8 + 12 unequal charges on the sphere S² with the Coulomb repulsion 1/r

20 classical particles lie on the unit sphere in ℝ³: 8 of kind A with charge q = 1 and 12 of kind B with charge q = 2. A pair at chord distance r has the energy qq′ times 1/r. Enclose the lowest total energy E₀.

Bounds are rounded outwards (lower ones down, upper ones up). Unless stated otherwise, gaps come from the printed bounds.

With t = x·y = 1 − r²/2, two unit charges have f(t) = 1/(2 − 2t)^(1/2). The zonal polynomials of S² are P₁ = t, P₂ = (3t² − 1)/2, P₃ = (5t³ − 3t)/2, P₄ = (35t⁴ − 30t² + 3)/8, … By the addition theorem, Σ_ij z_i z_j P_k(t_ij) ≥ 0 for any weights z.

First take z = q. Then any h = Σ c_k P_k ≤ f with c₁, c₂, … ≥ 0 gives E₀ ≥ [1024c₀ − 56h(1)]/2, as Σq = 32 and Σq² = 56. That is the Delsarte–Yudin problem for M = 128/7 ≈ 18.286 equal particles. If their low multipoles vanished, a particle's partners would have Σ t^j = M⟨t^j⟩ − 1, with the uniform average ⟨t^j⟩, that is −1, 5.0952, −1, 2.6571, −1, 1.6122, … The best h of degree m touches f at the nodes t of their Gauss or Radau rule, with weights w, and proves 28 Σ w f. The table uses the unrounded t and w.
m | t (w) | f(t) | lower bound
1 | −0.058 (17.29) | 0.6875 | 332.7
2 | −1 (4.27), 0.251 (13.01) | 0.5000, 0.8173 | 357.6
3 | −0.610 (8.45), 0.470 (8.84) | 0.5573, 0.9713 | 372.16
4 | −1 (1.83), −0.356 (8.54), 0.561 (6.91) | 0.5000, 0.6071, 1.067 | 377.41
5 | −0.807 (4.36), −0.130 (7.28), 0.614 (5.65) | 0.5260, 0.6651, 1.139 | 379.78
6 | −1 (0.8), −0.689 (4.62), −0.054 (6.56), 0.627 (5.32) | 0.5000, 0.5440, 0.6887, 1.157 | 380.18

A single h touches f at the same t for all pairs, whatever their charges. Instead give pairs of the kinds a and b their own h_ab = c_ab + Σ G_k[a, b] P_k ≤ f. If the matrices G_k are positive semidefinite, each multipole term T_k = ½ Σ_ij q_i q_j G_k[a_i, a_j] P_k(t_ij) is nonnegative, and E is a constant plus Σ_pairs qq′(f − h_ab) + Σ T_k. A certificate of degree 4, checked in interval arithmetic, is
h_AA = 0.85203 + 0.6109 P₁ + 0.3896 P₂ + 0.2264 P₃ + 0.0955 P₄
h_AB = 0.84787 + 0.582 P₁ + 0.3517 P₂ + 0.1838 P₃ + 0.0661 P₄
h_BB = 0.84113 + 0.5545 P₁ + 0.3175 P₂ + 0.15 P₃ + 0.0458 P₄
The G_k pass an exact positivity test, with determinants 2.0×10⁻⁵, 5.1×10⁻⁶, 0.00018, 4.7×10⁻⁶. The constant is qq′c_ab for each pair, less ½q² Σ_k G_k[a, a] for each particle:
E₀ ≥ 28 × 0.85203 + 192 × 0.84787 + 264 × 0.84113 − 4 × 1.3224 − 24 × 1.0678 = 377.7894.

Semidefinite programs give the best certificates. The middle columns are the dual optimum's nearest shell with at least 0.05 partners, as t (partners), and are uncertified.
degree | A around A | A around B | B around B | lower bound | seconds
1 | −0.008 (7) | −0.041 (8) | −0.075 (11) | 332.7 | 0.07
2 | 0.321 (5.95) | 0.275 (5.77) | 0.226 (8.43) | 357.7 | 0.07
4 | 0.662 (3.95) | 0.594 (2.65) | 0.52 (4.83) | 377.80 | 0.1
5 | 0.736 (2.75) | 0.655 (2.21) | 0.562 (4.05) | 380.392 | 0.2
7 | 0.776 (1.12) | 0.681 (2.52) | 0.564 (3.57) | 381.066 | 0.2
12 | 0.767 (0.41) | 0.682 (2.86) | 0.578 (3.01) | 381.172 | 0.4
20 | 0.767 (0.43) | 0.682 (2.85) | 0.579 (3.01) | 381.174 | 0.7

The best of 800 numerical descents (point group C2) has its nearest pairs in these ranges (up to four in a row).
pairs | t (partners) | energy of all such pairs
A around A | 0.78 to 0.76 (1.25), 0.27 to 0.23 (1.5), −0.01 to −0.08 (2), −0.4 (0.25) | 22.7292
A around B | 0.73 to 0.66 (2.33), 0.29 (0.17), 0.17 to 0.09 (1.33), −0.003 to −0.26 (1.5) | 157.2254
B around B | 0.62 to 0.52 (3.17), 0.4 (0.33), 0.07 to −0.08 (2.33), −0.16 (0.33) | 201.3890
So 381.174 ≤ E₀ ≤ 381.344. Relative to the correlation energy (the 102.7 saved over random positions), the gap is 1.1% with a single h of degree 6, and with matrices 47% at degree 1, 23% at 2, 3.5% at 4, 0.93% at 5, 0.27% at 7, 0.17% at 12 and 0.17% at 20.

From unrounded values, the last gap comes from f − h on BB pairs (21%), f − h on AB pairs (15%), T₆ (12%), T₇ (10%) and other terms, each no larger (42% in all). In the degree-20 certificate, the top eigenvectors of G₁, G₂, …, times the charges, weight a B 1.86, 1.71, 1.53, 1.29, 1, 0.62, 0.09 times as much as an A, against the charge ratio 2.